Bounds on the lowest ⁴T₁g level of three electrons on six charges 1/2 (regular octahedron, R = 3 bohr)

Three electrons move in the continuum around fixed point charges: X(1) and X(2) are the poles of a regular octahedron with every edge R, and X(3), X(4), X(5) and X(6) go round its equator, where R = 3. In atomic units Ĥ = h₁ + h₂ + h₃ + 1/r₁₂ + 1/r₁₃ + 1/r₂₃, with h = −∇²/2 − (1/2)/r_X(1) − (1/2)/r_X(2) − (1/2)/r_X(3) − (1/2)/r_X(4) − (1/2)/r_X(5) − (1/2)/r_X(6). Energies omit the Coulomb energy among the centres, 12·(1/4)/3 + 3·(1/4)/4.243 ≈ 1.177. The point group is Oh, with X(1) at (0, 2.12, 0) and the others placed by symmetry. In the sector ⁴T₁g (transforming like xy(x² − y²)), the levels are E₀ ≤ E₁ ≤ …, with each multiplet counted once. Enclose E₀.

Bounds are rounded outwards (lower ones and ρ down, upper ones up). Percentage gaps come from the printed numbers.

The states of h below −0.212 are counted by the eigenvalues above 1 of its Birman–Schwinger kernel. Expanding that in 1710 Sturmians, with a bound on the rest, shows that eigenvalue number 30 is at most 0.932, so there are only 29: 3×a₁g + 4×t₁u + 2×eg + 2×t₂g + t₂u + a₂u. Gaussian orbitals |i⟩ approximate those, and a₁g + eg + t₂g more allow for correlation. Bounds on their residuals prove h ≥ Σ eᵢ|i⟩⟨i| − 0.212(1 − P), where P projects on all 35. These are the main ones used below, with their radius about the centre of charge and their e:

orbital | √⟨r²⟩ | e
1a₁g | 2.21 | −1.0615
1t₁u | 2.92 | −0.7584
1eg | 3.73 | −0.5186
1t₂g | 4.4 | −0.4449
2t₁u | 6.1 | −0.3767
3t₁u | 6.2 | −0.2855
1t₂u | 6.5 | −0.2778

Without repulsion a configuration has its bare energy, the sum of its e. Bazley's projection restores part of the repulsion: by Cauchy–Schwarz, 1/r₁₂ is at least the operator that is (Q r₁₂ Q)⁻¹ on a set Q of orbital pairs and 0 elsewhere. One use of it is to split Ĥ into pairs, as half the sum of hᵢ + hⱼ + 2/rᵢⱼ. Each term is then above −1.304 (³T₁u) as a triplet. That gives (3/2)(−1.304) ≥ −1.956 for quartets, whose three pairs are all triplets. With the three projected repulsions kept together, a state with an electron outside P is only known to lie above the other two electrons' bound plus that electron's −0.212. That is a ceiling on the bounds, at −1.549 − 0.212 = −1.761 for quartets. With all pairs in Q, the sectors with the lowest bounds are:

sector | lowest configuration | bare | configurations | E₀ ≥
⁴T₁g | 1a₁g (1t₁u)² | −1.0615 − 0.7584 − 0.7584 = −2.5783 | 409 | −1.793
⁴T₁u | 1a₁g 1t₁u 1eg | −1.0615 − 0.7584 − 0.5186 = −2.3385 | 427 | ceiling
⁴T₂u | 1a₁g 1t₁u 1eg | −1.0615 − 0.7584 − 0.5186 = −2.3385 | 407 | ceiling
⁴A₁u | (1t₁u)³ | −0.7584 − 0.7584 − 0.7584 = −2.2752 | 124 | ceiling
⁴A₂u | 1a₁g 1t₁u 1t₂g | −1.0615 − 0.7584 − 0.4449 = −2.2648 | 144 | ceiling
⁴Eu | 1a₁g 1t₁u 1t₂g | −1.0615 − 0.7584 − 0.4449 = −2.2648 | 263 | ceiling
⁴A₁g | 1a₁g 1t₁u 2t₁u | −1.0615 − 0.7584 − 0.3767 = −2.1966 | 135 | ceiling
⁴Eg | 1a₁g 1t₁u 2t₁u | −1.0615 − 0.7584 − 0.3767 = −2.1966 | 267 | ceiling
⁴T₂g | 1a₁g 1t₁u 2t₁u | −1.0615 − 0.7584 − 0.3767 = −2.1966 | 405 | ceiling
⁴A₂g | 1a₁g (1eg)² | −1.0615 − 0.5186 − 0.5186 = −2.0987 | 138 | ceiling

The next bare energies in ⁴T₁g are 1a₁g 1t₁u 2t₁u at −2.1966, 1a₁g 1t₁u 3t₁u at −2.1054 and 1a₁g 1t₁u 1t₂u at −2.0977. With Q limited to pairs of the lowest orbitals (56 s in all), the ceiling and the first two levels' bounds are:

orbitals | ⁴T₁g ceiling | E₀ ≥ | E₁ ≥
4 | −1.793 | −2.026 | −1.952
6 | −1.780 | −1.952 | −1.937
7 | −1.769 | −1.952 | −1.933
13 | −1.765 | −1.838 | −1.831
19 | −1.764 | −1.830 | −1.799
29 | −1.763 | −1.797 | ceiling
30 | −1.762 | −1.796 | ceiling
35 | −1.761 | −1.793 | ceiling

For a normalized ψ of K symmetrized correlated Gaussians, λ = ⟨Ĥ⟩ is an upper bound and r = (Ĥ − λ)ψ is the residual. If λ < ρ ≤ E₁, then (Ĥ − E₀)(Ĥ − ρ) ≥ 0, which gives Temple's E₀ ≥ λ − ‖r‖²/(ρ − λ). Even with half its kinetic energy, h is certified to stay above −1.23. So with T the electrons' kinetic energy and any s > 0, Ĥ + c ≥ (T + s)/2 for c = 3.69 + s/2. Dividing the product by Ĥ + c discounts the residual's short wavelengths, and gives the weighted bound E₀ ≥ λ − μ(ρ + c)/(ρ − λ) for a certified μ ≥ 2⟨r|(T + s)⁻¹|r⟩. Both norms are rounded up far enough to cover the rounding of λ.

⁴T₁g has ρ = −1.761, s = 1 and c = 4.19:

K | λ | ‖r‖² | μ | Temple's bound | weighted bound | seconds
1 | −1.748 | 0.128 | 0.0506 | no bound | no bound | 0.6
2 | −1.771 | 0.0969 | 0.0217 | −11.47 | −7.042 | 1.1
4 | −1.778 | 0.0672 | 0.0111 | −5.74 | −3.364 | 2.7
8 | −1.782 | 0.0466 | 0.00411 | −4.01 | −2.258 | 9.1
16 | −1.7842 | 0.0300 | 0.00154 | −3.08 | −1.9455 | 29
32 | −1.7848 | 0.0144 | 0.000392 | −2.390 | −1.8249 | 91

In the last row ρ − λ = 0.0238, so the weighted bound subtracts 0.000392·2.429/0.0238 ≤ 0.0401.

Here are the lower bounds together. In brackets is each one's gap to the best upper bound, relative to the mean electron repulsion (0.708 for ⁴T₁g).

method | ⁴T₁g
bare | −2.5783 (112%)
pairs | −1.956 (24%)
Bazley, 35 orbitals | −1.793 (1.2%)
Temple | −2.390 (85%)
weighted | −1.8249 (5.7%)
E₀ ∈ | [−1.793, −1.7848]

Adding at most 1.177 for the centres puts ⁴T₁g below −0.607, at least 0.232 below separated centres with one 1s electron on a charge 1/2, one 1s electron on another charge 1/2 and one 1s electron on another charge 1/2 (−1/8 − 1/8 − 1/8 = −0.375), which is not the only way to break up. The lowest quartet is ⁴T₁g, as the same methods give at least −1.761 in every other sector. The last trial functions have these means, which are not bounds (Σ runs over the electrons or their pairs, and equivalent centres are averaged):

state | kinetic energy | r₁₂ | Σ1/rᵢⱼ | Σ1/r_X(1)
⁴T₁g | 0.744 | 4.82 | 0.708 | 1.079